A ground-state bootstrap for a spin-½ chain with XXX, XXZ, ZXX and Z terms

Each site n ∈ ℤ has a spin ½, with Pauli matrices Xₙ, Yₙ, Zₙ, and

H = Σₙ [−XₙXₙ₊₁Xₙ₊₂ + XₙXₙ₊₁Zₙ₊₂ + ZₙXₙ₊₁Xₙ₊₂ + Zₙ].

Without a trial state, bound ⟨XₙXₙ₊₁⟩ and the energy per site, e, in every translation-invariant ground state.

Bounds are rounded outwards (lower ones down, upper ones up). Widths and percentages come from the printed bounds.

A ground state is stationary and no local operator A can lower its energy, so ⟨[H, A]⟩ = 0 and ⟨A†[H, A]⟩ ≥ 0. Here

[H, Xₙ] = 2i(Yₙ + Xₙ₋₂Xₙ₋₁Yₙ + YₙXₙ₊₁Xₙ₊₂),
[H, Yₙ] = 2i(−Xₙ − Xₙ₋₂Xₙ₋₁Xₙ − Xₙ₋₂Xₙ₋₁Zₙ + Zₙ₋₂Xₙ₋₁Zₙ − Xₙ₋₁ZₙXₙ₊₁ + Xₙ₋₁ZₙZₙ₊₁ + Zₙ₋₁ZₙXₙ₊₁ − XₙXₙ₊₁Xₙ₊₂ − ZₙXₙ₊₁Xₙ₊₂ + ZₙXₙ₊₁Zₙ₊₂),
[H, Zₙ] = 2i(Xₙ₋₂Xₙ₋₁Yₙ − Zₙ₋₂Xₙ₋₁Yₙ + Xₙ₋₁YₙXₙ₊₁ − Xₙ₋₁YₙZₙ₊₁ − Zₙ₋₁YₙXₙ₊₁ + YₙXₙ₊₁Xₙ₊₂ − YₙXₙ₊₁Zₙ₊₂).

A semidefinite program over locally translation-invariant density matrices on four spins gives only ⟨XₙXₙ₊₁⟩ ≥ −1. Each line adds one equation, or the real part of one inequality, rescaled and with its strings translated to the origin. It was picked for its gain and brevity, from up to 12 violated ones tried at that step. Its value at the previous optimum and the program's new bound follow.
- A = Y₁X₂: ⟨X₁X₂ + X₁Z₂ − Y₁Y₂ − Z₁Z₂ + X₁X₃ + Z₁X₃ − Z₁Z₃ + X₁X₂X₃X₄ + X₁X₂Z₃X₄ − Y₁Y₂X₃X₄ − Z₁X₂Z₃X₄⟩ = 0 (was 1.00), and now ⟨XₙXₙ₊₁⟩ ≥ −0.893.
- A = X₁Y₂ − iX₁Z₂: ⟨3Z₁ − 4X₁X₂ + 2X₁Z₂ + 4Z₁X₂ − 2X₁X₃ + 2X₁Z₃ − 6X₁X₂X₃ + 7X₁X₂Z₃ + 3Z₁X₂X₃ + 2X₁X₂Z₃X₄⟩ ≤ 0 (was 2.32), and now ⟨XₙXₙ₊₁⟩ ≥ −0.868.
- A = 2X₁ + iY₁ − iY₁Z₂: ⟨10Z₁ − 10X₁X₂ − 2Z₁Z₂ − 5X₁X₂X₃ + 10X₁X₂Z₃ + 8Z₁X₂X₃ + 4X₁X₂Z₄ + 2X₁X₂X₃Z₄ − 2X₁X₂Z₃Z₄ − 2Z₁X₂X₃Z₄⟩ ≤ 4 (was 6.51), and now ⟨XₙXₙ₊₁⟩ ≥ −0.840.
- A = Y₁Z₂: ⟨X₁X₂X₃Z₄ + X₁X₂Z₃Z₄ − Y₁Y₂X₃X₄ + Y₁Y₂X₃Z₄ − Z₁X₂Z₃Z₄⟩ = 0 (was −0.22), and now ⟨XₙXₙ₊₁⟩ ≥ −0.822.

Starting afresh from ⟨XₙXₙ₊₁⟩ ≤ 1:
- A = 2X₁ − iY₁: ⟨5Z₁ + 8X₁X₂ − 3X₁X₂X₃ + 7X₁X₂Z₃ + 7Z₁X₂X₃⟩ ≤ −4 (was 8.00), and now ⟨XₙXₙ₊₁⟩ ≤ 0.770.
- A = Y₁: ⟨X₁ + 2X₁X₂X₃ + X₁X₂Z₃ + X₁Z₂X₃ − X₁Z₂Z₃ + Z₁X₂X₃ − 2Z₁X₂Z₃ − Z₁Z₂X₃⟩ = 0 (was 0.59), and now ⟨XₙXₙ₊₁⟩ ≤ 0.748.
- A = Y₁X₂: ⟨X₁X₂ + X₁Z₂ − Y₁Y₂ − Z₁Z₂ + X₁X₃ + Z₁X₃ − Z₁Z₃ + X₁X₂X₃X₄ + X₁X₂Z₃X₄ − Y₁Y₂X₃X₄ − Z₁X₂Z₃X₄⟩ = 0 (was 0.52), and now ⟨XₙXₙ₊₁⟩ ≤ 0.738.
- A = Y₁Z₂: ⟨X₁X₂X₃Z₄ + X₁X₂Z₃Z₄ − Y₁Y₂X₃X₄ + Y₁Y₂X₃Z₄ − Z₁X₂Z₃Z₄⟩ = 0 (was −0.31), and now ⟨XₙXₙ₊₁⟩ ≤ 0.732.

Starting afresh from e ≤ 2.001:
- A = X₁Y₂: ⟨2Z₁ − 3X₁X₂X₃ + 4X₁X₂Z₃ + 2Z₁X₂X₃⟩ ≤ 0 (was 5.50), and now e ≤ 0.471.
- A = X₁X₂ − 3iY₁X₂: ⟨20Z₁ + 12X₁X₂ + 6Z₁Z₂ − 27X₁X₂X₃ + 20X₁X₂Z₃ + 38Z₁X₂X₃ + 6Z₁Z₂X₃X₄⟩ ≤ −6 (was 24.58), and now e ≤ 0.204.
- A = Z₁ + 2iY₁X₂: ⟨8X₁ − 16Z₁ + 15X₁X₂X₃ − 10X₁X₂Z₃ − 18Z₁X₂X₃ + 4X₁X₂X₄ − 4Z₁X₂X₄⟩ ≥ 0 (was −4.45), and now e ≤ 0.148.

The state may be averaged over complex conjugation and over the Pauli strings that commute with H, which settles many equations. With the remaining ones that fit the window (for single strings A within it), and the inequalities of all A on k adjacent spins, the bounds are as follows. Widths are those of e, relative to the estimate |e| ≈ 1.93595 from the trial state below.

spins | k | equations | ⟨XₙXₙ₊₁⟩ | e | width / |e| | time
3 | 1 | 1 | −0.886 to 0.784 | −2.375 to 0.136 | 130% | 0.08 s
4 | 2 | 5 | −0.764 to 0.724 | −2.001 to −0.187 | 94% | 0.2 s
5 | 3 | 22 | −0.403 to 0.703 | −1.93754 to −0.885 | 54% | 2 s
6 | 3 | 92 | −0.319 to 0.701 | −1.937 to −0.959 | 51% | 30 s

A matrix-product state of bond dimension 32 has ⟨XₙXₙ₊₁⟩ = 0.7002 and proves e ≤ −1.93595. On five spins:

conditions | ⟨XₙXₙ₊₁⟩
equations only | −0.802 to 0.722
equations, k = 1 | −0.734 to 0.707
equations, k = 2 | −0.684 to 0.705
equations, k = 3 | −0.403 to 0.703
e ≤ −1.93595 only | 0.670 to 0.722
equations, k = 3, e ≤ −1.93595 | 0.688 to 0.702

The interval from commutators, of width 1.106, is 21 times wider than the one from the trial energy, of width 0.052. On five spins positivity alone gives e ≥ −1.93763, and commutators raise that to −1.93754, closing about 5% of its gap to −1.93595. Without a trial state, the best bounds are −0.319 ≤ ⟨XₙXₙ₊₁⟩ ≤ 0.701 and −1.937 ≤ e ≤ −0.959. They come from the first table's row for six spins. The programs' certificates are not printed.